Certifying the spin gap of an acyclic C₁₀H₁₂ dication in the Pariser–Parr–Pople model

The neutral parent is C₁₀H₁₂, with the SMILES [CH2]C(=C)C(=C)C=C([CH2])C=C. Its 10 carbons, numbered in that order, have one π orbital each, and the nine bonds are 1–2–3, 4–5, 6–7–8, 9–10, 2–4, 4–6 and 7–9. The Hamiltonian is H = −t Σ hᵢⱼ + U Σ nᵢ↑nᵢ↓ + Σ Vᵢⱼ(nᵢ − 1)(nⱼ − 1), where hᵢⱼ = Σσ (c†ᵢσ cⱼσ + h.c.) hops along a bond. Here t = 2.4 eV and U = 8 eV. The geometry is idealized as flat, with bonds of 1.4 Å and 120° angles; 1–2–4–5, 2–4–6–7, 4–6–7–9 and 6–7–9–10 are trans. The last sum has each pair of atoms once. At r Å apart, Vᵢⱼ is the screened form U/(2√(1 + 0.6117r²)) rounded to 0.01 eV, which at the shortest distances gives 2.70 eV at 1.40 Å, 1.87 eV at 2.42 Å and 1.66 eV at 2.80 Å.

For eight π electrons in this finite lattice model, E(S) is the lowest energy with total spin S. Which spin lies lowest, and by how much?

Bounds are rounded outwards (lower ones down, upper ones up). Gaps and percentages come from the rounded numbers.

The Hückel levels are ±5.1259, ±4.1569, ±2.4000, ±1.5892 and 0 (twice) eV, so eight free electrons close a shell below a gap of 1.5892 eV. The table has the first four of the five possible spins.

S | multiplets | free electrons | E(S) ≤ (Lanczos vector)
0 | 13,860 | −26.54 | −18.474
1 | 20,790 | −24.95 | −17.846
2 | 8,250 | −22.55 | −16.678
3 | 1,155 | −16.81 | −12.809

The trial states suggest Δ = E(1) − E(0) ≈ 0.628 eV, but a positive lower bound on Δ needs a lower bound on E(1) above −18.474 eV. We minimize ⟨H⟩ over moments for which ⟨A†B⟩ is a positive semidefinite matrix, and verify the dual solution in interval arithmetic. The sector enters as ⟨A†Z⟩ = 0 for Z = Σnᵢ − 8 and the total Sᶻ − S and S⁺, which annihilate a multiplet's top state. Rung 0 draws A and B from 1, cᵢσ, nᵢ, nᵢ↑nᵢ↓, cᵢ↑cᵢ↓ and the spins Sᵢ, and each later rung adds a family, all together with adjoints, spin-rotated images and i ↔ j.

rung | added | moments | seconds | E(0) ≥ | E(1) ≥ | Δ ≥ | Δ ≤
0 | – | 335 and 615 | 0.4 | −25.616 | −24.431 | −5.957 | 7.770
1 | nᵢ↓cᵢ↑ on the 10 atoms | 470 and 885 | 0.7 | −20.699 | −20.117 | −1.643 | 2.853
2 | c†ᵢσ cⱼσ′ and cᵢσ cⱼσ′ on the 9 bonds | 941 and 2143 | 7.3 | −19.520 | −18.892 | −0.418 | 1.674
3 | Sᶻᵢcⱼ↑ + S⁻ᵢcⱼ↓ on the 9 bonds | 1329 and 2919 | 16 | −19.082 | −18.535 | −0.061 | 1.236
4 | nᵢcⱼ↑ on the 9 bonds | 1928 and 4139 | 41 | −18.974 | −18.415 | 0.059 | 1.128

Rung 4 is the first to prove Δ > 0, and the last bracket is 170% as wide as the expected gap. For the other spins, rung 2 without the condition on S⁺ gives E(S) ≥ −17.164 eV for all S ≥ 2. So the ground state is a singlet, and these bounds put every other spin at least 0.059 eV higher. The differences of each rung's two lower bounds, 0.582, 0.628, 0.547 and 0.559 eV from rung 1 on, are only estimates. At rung 2, a rotation-invariant mixture with only ⟨S²⟩ ≥ 2 has 941 moments and gives E(1) ≥ −19.528 eV, a loss of 0.636 eV. Keeping Sᶻ = 1 but dropping the condition on S⁺ gives −18.906 eV, a loss of 0.014 eV.

Some uncertified moments at rung 4, beside the trial states', are:

moment | S = 0, optimum | S = 0, trial | S = 1, optimum | S = 1, trial
⟨Sᶻ₁⟩ | 0.000 | 0.000 | 0.112 | −0.007
⟨Sᶻ₂⟩ | 0.000 | 0.000 | 0.003 | 0.003
⟨Sᶻ₃⟩ | 0.000 | 0.000 | 0.108 | −0.004
⟨Sᶻ₄⟩ | 0.000 | 0.000 | 0.002 | −0.049
⟨Sᶻ₅⟩ | 0.000 | 0.000 | 0.157 | 0.250
⟨Sᶻ₆⟩ | 0.000 | 0.000 | 0.116 | 0.216
⟨Sᶻ₇⟩ | 0.000 | 0.000 | 0.006 | 0.005
⟨Sᶻ₈⟩ | 0.000 | 0.000 | 0.262 | 0.331
⟨h₁₂⟩ | 1.234 | 1.256 | 1.178 | 1.246
⟨h₂₃⟩ | 1.233 | 1.249 | 1.181 | 1.237
⟨h₂₄⟩ | 0.694 | 0.641 | 0.775 | 0.660
⟨h₄₅⟩ | 1.314 | 1.393 | 1.206 | 1.250
⟨h₄₆⟩ | 1.073 | 1.015 | 1.071 | 1.089
⟨h₆₇⟩ | 0.990 | 1.069 | 0.934 | 0.907
⟨h₇₈⟩ | 1.203 | 1.236 | 1.081 | 1.007
⟨h₇₉⟩ | 0.922 | 0.781 | 1.038 | 1.066
electrons per orbital at −2.4000 | 1.855 | 1.874 | 1.743 | 1.816
electrons per orbital at −1.5892 | 1.600 | 1.773 | 1.091 | 1.027
electrons per orbital at 0.0000 | 0.232 | 0.120 | 0.563 | 0.541
electrons per orbital at 1.5892 | 0.110 | 0.113 | 0.078 | 0.077

For the plain Hubbard model on the same graph, in units of t, the first rungs give these lower bounds on Δ.

model | E(0) ≤ | E(1) ≤ | difference | rung 1 | rung 2
Hubbard, U = 1t | −9.552 | −9.065 | 0.487 | 0.274 | 0.323
Hubbard, U = 2t | −8.409 | −8.038 | 0.371 | −0.157 | −0.001
Hubbard, U = 4t | −6.926 | −6.691 | 0.235 | −0.818 | −0.442